Bounds on the magnetization curve of the spin-1/2 Heisenberg antiferromagnet on a modulated triangular lattice, J = (1, 1/3)

Spins 1/2 sit on an infinite triangular lattice with a periodic pattern of couplings. Its 2D cell has three sites (A1 to A3), and A2(1,0) is A2 shifted by (1,0) cells. Each cell's nine bonds form two symmetry classes:
class 1, J₁ = 1: A1–A2, A1–A3, A2–A3 (making triangles)
class 2, J₂ = 1/3: A1–A2(1,0), A1–A2(1,−1), A1–A3(0,−1), A1–A3(1,−1), A2–A3(−1,0), A2–A3(0,−1) (making a connected net)
H = Σ J Sᵢ·Sⱼ − h Σ Sᶻᵢ counts each bond once, with ħ = 1. Bound the ground-state energy per site e at every h ≥ 0, and the field h* at which all spins become polarized.

Decimal bounds and ranges are rounded outwards (lower ends down, upper ends up). Gaps and the trial energy's size come from the rounded bounds.

Let c₁, c₂ be the mean of ⟨S·S⟩ over each class, and m that of ⟨Sᶻ⟩. Then e = c₁ + (2/3)c₂ − hm. A piece with total spin T has Tᶻ ≤ T, so any rising line under its levels, plotted against T, is an operator inequality in Tᶻ. Averaged over the piece's symmetry copies, it holds for these means in any state. S₁, S₂, … are a piece's spins as listed, and a sum of spins shares its letter with its quantum number.

The bond A1–A2 has levels −3/4, 1/4 at T = 0, 1, so c₁ ≥ max[−3/4, 2m − 3/4].
The bond A1–A2(1,0) likewise gives c₂ ≥ max[−3/4, 2m − 3/4].
(a) On the triangle {A1, A3, A2(1,0)}, T = S₁+S₂+S₃ gives S₁·S₂ + S₁·S₃ + S₂·S₃ = (1/2)T(T+1) − 9/8. Its lowest level for each T is −3/4, 3/4 at T = 1/2, 3/2, and Tᶻ averages to 3m. So
  c₁ + 2c₂ ≥ max[−3/4, (9/2)m − 3/2].
(b) The triangle {A1, A2, A3} has the levels of (a), and Tᶻ averages to 3m. So
  3c₁ ≥ max[−3/4, (9/2)m − 3/2].

Minimizing e under these, with c₁ ≤ 1/4, c₂ ≤ 1/4 and |m| ≤ 1/2, gives a broken line:
h | optimal c₁, c₂ | optimal m | e ≥
0 to 5/2 | −1/4, −1/4 | 1/6 | −5/12 − (1/6)h
above 5/2 | 1/4, 1/4 | 1/2 | 5/12 − (1/2)h
As e is concave in h, and its slope is at least −1/2, only the corners need proof, each by a positive combination of the inequalities:
  h = 0: e = (1/3)(c₁ + 2c₂) + (2/3)c₁ ≥ −1/4 − 1/6 = −5/12
  h = 5/2: e = (1/6)(2c₁ + 4c₂ − 9m) + (1/3)(2c₁ − 3m) ≥ −1/2 − 1/3 = −5/6

Trial states give upper bounds. In the cone state the spins have azimuth 0° at A1, 120° at A2, 240° at A3 in every cell, and one polar angle θ. So e ≤ −(5/24) sin²θ + (5/12) cos²θ − (1/2)h cos θ, which is least at cos θ = (2/5)h, up to 1.
State 1 has each class-1 triangle at its lowest level with T = Tᶻ = 1/2, shared equally by its sites: c₁ = −1/4, c₂ = 1/36 and m = 1/6, so e ≤ −25/108 − (1/6)h.
State 2 has all spins up: c₁ = 1/4, c₂ = 1/4 and m = 1/2, so e ≤ 5/12 − (1/2)h.

The pieces are added one at a time below. Gaps are relative to 0.231, the size of the trial energy at h = 0. The last column is what the inequalities allow once e is at most the trial energy, before that is rounded.
h | e ≥ from bonds | with (a) | with (b) | e ≤ | gap | m over its saturated value
0 | −1.250 | −0.750 | −0.417 | −0.231 (state 1) | 81% | ≤ 0.49
0.5 | −1.250 | −0.750 | −0.500 | −0.314 (state 1) | 81% | ≤ 0.52
1 | −1.250 | −0.750 | −0.584 | −0.398 (state 1) | 81% | ≤ 0.59
1.5 | −1.250 | −0.778 | −0.667 | −0.481 (state 1) | 81% | 0.08 to 0.71
2 | −1.250 | −0.862 | −0.750 | −0.608 (cone) | 61% | 0.19 to 0.90

Above h = 5/2 the lower bound equals the polarized state's energy, so h* ≤ 5/2 = 2.5. The cone is lower than that state up to h = 5/2. So h* = 5/2 exactly.